Blume–Capel model on the zincblende lattice, with J₁, J₂, h and D

The infinite zincblende lattice has sites (0,0,0) of type A and (1,1,1) of type B, repeated with periods (2,2,0), (2,0,2) and (0,2,2), with metric R² = x² + y² + z². Each site has a spin S = 0 or ±1, and H = Σ J SᵢSⱼ + Σ D Sᵢ² − Σ h Sᵢ, counting each pair once, with couplings labelled by symmetry class.

class | R² | example | pairs per site
1 | 3 | (0,0,0) to (1,1,1), A–B | 2
2 | 8 | (0,0,0) to (2,2,0), A–A | 3

Bound the ground-state energy per site, E₀, for (J₁, J₂, h, D) = (3, 1, 7, 4), (3, 2, 18, 5) and (2, −1, 2, 1).

With spatial averages M = ⟨S⟩, Q = ⟨S²⟩ and C = ⟨SᵢSⱼ⟩, the energy per site is E = 2J₁C₁ + 3J₂C₂ − (1/2)hM_A − (1/2)hM_B + (1/2)DQ_A + (1/2)DQ_B. An inequality that holds in every state of a small cluster can be averaged over all the cluster's symmetry images. That makes it a linear constraint on these moments in any configuration, periodic or not. Below, a, b, c, … are the values on a cluster's sites, in order, and brackets give the classes of their pairs. Each step adds a constraint that the last optimum violates, and minimizes E again. The steps were picked from a wider search, with the final certificate known.

For (3, 1, 7, 4), E = −(7/2)M_A − (7/2)M_B + 2Q_A + 2Q_B + 6C₁ + 3C₂. Term by term, E ≥ −16 at the moments (M_A, M_B, Q_A, Q_B, C₁, C₂) = (1, 1, 0, 0, −1, −1).
On the site a (0,0,0) [type A], the integer N = a has ⟨N⟩ = M_A and ⟨N²⟩ = Q_A, so N(N−1) ≥ 0 gives L₁ = −M_A + Q_A ≥ 0. It was −1 at the last optimum; now linear programming gives E ≥ −14 at (1, 1, 1, 0, −1, −1).
On (1,1,1) [type B], (a)(a−1) ≥ 0 gives L₂ = −M_B + Q_B ≥ 0. It was −1; now E ≥ −12 at (1, 1, 1, 1, −1, −1).
On (0,0,0), (1,1,1) [types AB; in class 1], (a+b)(a+b−1) ≥ 0 gives L₃ = −M_A − M_B + Q_A + Q_B + 2C₁ ≥ 0. It was −2; now E ≥ −6 at (1, 1, 1, 1, 0, −1).
On (0,0,0), (2,2,0) [types AA; in class 2], (a+b)(a+b−1) ≥ 0 gives L₄ = −M_A + Q_A + C₂ ≥ 0. It was −1; now E ≥ −11/2 at (0, 1, 1, 1, −1/2, −1).
On the sites of L₃, (a+2b−1)(a+2b−2) ≥ 0 gives L₅ = 2 − 3M_A − 6M_B + Q_A + 4Q_B + 4C₁ ≥ 0. It was −1; now E ≥ −43/8 at (0, 3/4, 1, 1, −5/8, −1).
On the sites of L₃, −a − b + ab ≥ −1 in all 3² states, so L₆ = 1 − M_A − M_B + C₁ ≥ 0. It was −3/8; now E ≥ −5 at (0, 0, 1, 1, −1, −1).
On the triangle a (0,0,0), b (2,2,0), c (1,1,1) [types AAB; ac, bc in class 1; ab in 2], −3a − 3b − 5c + a² + b² + 3c² + 2ab + 4ac + 4bc ≥ −2 in all 3³ states, so L₇ = 2 − 6M_A − 5M_B + 2Q_A + 3Q_B + 8C₁ + 2C₂ ≥ 0. It was −3; now E ≥ −4 at (−1, 1, 0, 1, −1/2, −1).
On the tetrahedron a (0,0,0), b (2,2,0), c (1,1,1), d (2,0,2) [types AABA; ac, bc, cd in 1; ab, ad, bd in 2], N = a+b+c+d has ⟨N⟩ = 3M_A + M_B and ⟨N²⟩ = 3Q_A + Q_B + 6C₁ + 6C₂, so N(N−1) ≥ 0 gives L₈ = −3M_A − M_B + 3Q_A + Q_B + 6C₁ + 6C₂ ≥ 0. It was −6; now E ≥ −2 at (−1, 1, 1, 1, −1, 0).
On the regular tetrahedron a (0,0,0), b (−2,2,0), c (−2,0,2), d (0,2,2) [types AAAA; all pairs in class 2], N = a+b+c+d has ⟨N⟩ = 4M_A and ⟨N²⟩ = 4Q_A + 12C₂, so (N+2)(N+1) ≥ 0 gives L₉ = 1 + 6M_A + 2Q_A + 6C₂ ≥ 0. It was −3; now E ≥ −13/8 at (−1/4, 1, 1/4, 1, −1/4, 0).
The certificate is E + 13/8 = (1/6)L₂ + (1/8)L₃ + (1/2)L₆ + (1/2)L₇ + (5/24)L₈ + (1/8)L₉, in which no term is negative. From above, a search of periodic cells suggests S = −1 at (0,0,0); S = 0 at (2,2,0), (2,0,2), (0,2,2); otherwise S = +1, with periods (4,0,0), (0,4,0), (0,0,4) (8-site cell). Per cell SᵢSⱼ sums to −4 over 16 and 0 over 24 pairs, which matches the optimum, so E₀ = −13/8.
Relative to the ordering energy (a uniformly random configuration’s energy minus this one’s), 8/3 + 13/8 = 103/24, the gap went 335%, 288%, 242%, 102%, 90%, 87%, 79%, 55%, 8.7%, 0, and dropping one constraint reopens it to 5.8% (L₇), 16% (L₈) or 8.7% (L₉). Dropping just L₂, L₃ or L₆ costs nothing. For general couplings the multipliers are (6J₂ + 5h + 5D − 20J₁)/6 on L₂, (3h + 7D − 12J₁ − 12J₂)/8 on L₃, (3h + D − 8J₁)/2 on L₆, (4J₁ − h − D)/2 on L₇, (12J₂ + 7h + 7D − 28J₁)/24 on L₈ and (4J₁ − h − D)/8 on L₉. Varying h alone, the proof holds for 34/5 ≤ h ≤ 8. Above 8 the structure is beaten by S = 0 on type A and S = +1 on type B, with moments (0, 1, 0, 1, 0, 0).

For (3, 2, 18, 5), E = −9M_A − 9M_B + (5/2)Q_A + (5/2)Q_B + 6C₁ + 6C₂. With L₁ to L₉, E ≥ −9 at (1/3, 1, 1, 1, 1/3, −2/3).
On (2,−2,0), (0,0,0), (2,0,2) [types AAA; all pairs in class 2], (a+b+c)(a+b+c−1) ≥ 0 gives L₁₀ = −M_A + Q_A + 2C₂ ≥ 0. It was −2/3; now E ≥ −7 at (1, 1, 1, 1, 1, 0).
On the sites of L₄, −a − b + ab ≥ −1 in all 3² states, so L₁₁ = 1 − 2M_A + C₂ ≥ 0. It was −1, but (1/3, 1, 1, 1, 1/3, −1/3) still reaches −7.
On the sites of L₉, N = a+b+c+d has ⟨N⟩ = 4M_A and ⟨N²⟩ = 4Q_A + 12C₂, so N(N−1) ≥ 0 gives L₁₂ = −M_A + Q_A + 3C₂ ≥ 0. It was −1/3; now E ≥ −27/4 at (1/2, 1, 1/2, 1, 1/2, 0).
On the sites of L₉, N = a+b+c+d has ⟨N⟩ = 4M_A and ⟨N²⟩ = 4Q_A + 12C₂, so (N−1)(N−2) ≥ 0 gives L₁₃ = 1 − 6M_A + 2Q_A + 6C₂ ≥ 0. It was −1; now E ≥ −53/8 at (1/4, 1, 1/4, 1, 1/4, 0).
The certificate is E + 53/8 = (1/2)L₁ + (5/2)L₂ + 6L₆ + (7/4)L₁₂ + (1/8)L₁₃ + (1/2)(1 − M_B). Take S = 0 at (0,0,0), (2,2,0), (2,0,2); otherwise S = +1, with periods (4,0,0), (0,4,0), (0,0,4) (8-site cell). Per cell SᵢSⱼ sums to 4 over 16 and 0 over 24 pairs, which matches the optimum, so E₀ = −53/8.
Relative to the ordering energy, 10/3 + 53/8 = 239/24, the gap went 24%, 3.8%, 3.8%, 1.3%, 0, and dropping one constraint reopens it to 4.1% (L₂), 11% (L₆), 3.8% (L₁₂) or 1.3% (L₁₃). Dropping just L₁ costs nothing. As M_A = 1/4 + (1/2)L₁₂ − (1/4)L₁₃, any configuration within ε of E₀ has 1/4 − 2ε ≤ M_A ≤ 1/4 + (2/7)ε.

For (2, −1, 2, 1), E = −M_A − M_B + (1/2)Q_A + (1/2)Q_B + 4C₁ − 3C₂. With L₁ to L₁₃, E ≥ −6 at (1, −1, 1, 1, −1, 1).
The certificate is E + 6 = L₃ + (1/2)(1 − Q_A) + (1/2)(1 − Q_B) + 2(1 + C₁) + 3(1 − C₂). Take S = −1 on type A and S = +1 on type B. Per cell SᵢSⱼ sums to −4 over 4 and 6 over 6 pairs, and the moments are (−1, 1, 1, 1, −1, 1), so E₀ = −6.
Relative to the ordering energy, 2/3 + 6 = 20/3, dropping one constraint reopens the gap to 6.8% (L₃).

The searches whose results were kept took 0.4 s.